The ground-state spin of spins 1 on a Möbius ladder with 4 rungs

All 8 sites have spin s = 1. H = Σ J Sᵢ·Sⱼ over 12 bonds:
J = 3 on 1–2, 1–8, 2–3, 3–4, 4–5, 5–6, 6–7, 7–8
J = 2 on 1–5, 2–6, 3–7, 4–8
Without diagonalizing, which total spin from 0 to 8 has the least energy E(S)? M is the total Sᶻ.

Bounds are rounded outwards (lower ones down, upper ones up). Differences and the percentage come from the printed bounds.

Lieb–Mattis fails on the loop 1–2–3–4–5–1, with its 5 antiferromagnetic bonds. A best collinear state turns 2, 4, 5, 7 down and frustrates 1–8, 4–5, for an energy −32 + 2×6 = −20 and |M| = 0.

S(A) sums the spins on the sites A, and a ⊗ b → c gives the sizes of two spins and of their sum. In a coupled state Sᵢ acts as gᵢS(A) (projection theorem), with g = 1 at first. Joining A to B adds the energy K times the product S(A)·S(B), where K = Σ J gᵢgⱼ over the bonds between them:
  Align S(1,4) to 2: g = 1/2.
  Align S(2,5) to 2: g = 1/2.
  Align S(3,6) to 2: g = 1/2.
  S(3,6) with S₇, 2 ⊗ 1 → 1: product (2 − 6 − 2)/2 = −3, K = 2×(1/2) + 3×(1/2) = 2.5, energy −7.5; g scales by (6 − 3)/2 = 3/2 and −1/2.
  S(2,5) with S(3,6,7), 2 ⊗ 1 → 1: product (2 − 6 − 2)/2 = −3, K = 2×3×(1/2)×(3/4) + 2×(1/2)×(3/4) = 3, energy −9; g scales by (6 − 3)/2 = 3/2 and −1/2.
  S(1,4) with S(2,3,5,6,7), 2 ⊗ 1 → 1: product (2 − 6 − 2)/2 = −3, K = 2×3×(1/2)×(3/4) + 2×(1/2)×(3/4) + 3×(−3/8)×(1/2) = 2.4375, energy −7.3125; g scales by (6 − 3)/2 = 3/2 and −1/2.
  S(1…7) with S₈, 1 ⊗ 1 → 0: product (0 − 2 − 2)/2 = −2, K = 3×(3/4) + 2×(3/4) + 3×(−1/8) = 3.375, energy −6.75.
So min E ≤ −7.5 − 9 − 7.3125 − 6.75 = −30.5625, with S = 0. A matrix-product state certifies E(0) ≤ −35.232. Any sector with a lower bound above that is out.

Split H − 10M into solvable pieces and their symmetry images, whose minima add up to a lower bound. M′ is a piece's own M:
  S₁·S(2,8) − 2M′ is least at 1 ⊗ 2 → 1: −3 − 2×1 = −5 [8 images]
  S(1,4)·S(5,8) − 2M′ is least at 2 ⊗ 2 → 1: −5 − 2×1 = −7; likewise S(1,6)·S(2,5), S(2,7)·S(3,6) and S(3,8)·S(4,7)
Bonds in several pieces get their full J: 3×1 = 3 on 1–2; 2×1 = 2 on 1–5 (and bonds equivalent by symmetry). The pieces' fields total 5×2 = 10 on every site. The sum is −8×5 − 4×7 = −68, so at M = S, E(S) ≥ −68 + 10S. That reaches −35.232 at S ≈ 3.28, and excludes S ≥ 4.

A moment bound minimizes ⟨H⟩ requiring only ⟨O†O⟩ ≥ 0 for spin polynomials O of a given degree (at degree 3, scalars and vectors on connected sites), and that S² acts as S(S+1) in the moments used. Optimality adds two facts about a sector's lowest state: ⟨[H, Sᵢ·Sⱼ×Sₖ]⟩ = 0, and ⟨[O, [H, O]]⟩ ≥ 0 for O = Σ c Sᵢ·Sⱼ. Certified bounds on E(S) (costs are for S = 0), with a dash where one wasn't run:
S | multiplets | degree 1 (4 moments, <0.1 s) ≥ | degree 2 (42, <0.1 s) ≥ | + optimality (42, <0.1 s) ≥ | + degree 3 (189, 0.3 s) ≥ | trial ≤
0 | 91 | −49.942 | −36.231 | −36.082 | −35.281 | −35.232
1 | 232 | −48.161 | −34.487 | −34.284 | −33.489 | −32.906
2 | 280 | −44.601 | −30.899 | – | – | –
3 | 238 | −39.260 | −25.341 | – | – | –
The spins not listed are already excluded.

Degree 1 removes none; degree 2 removes S = 1, 2 and 3. E(0) is enclosed to 0.049 (0.14% of 35.232). So the ground state has S = 0, as the collinear state suggests. The lowest level of another spin lies between −33.489 + 35.232 = 1.743 and −32.906 + 35.281 = 2.375 higher. In H − hM, no higher spin crosses before h = 1.743.

Uncertified, symmetrized ⟨Sᵢ·Sⱼ⟩ at S = 0 in the last relaxation (trial state in brackets), for one bond of each symmetry class: −1.07 (−1.06) on 1–2, −1.20 (−1.21) on 1–5.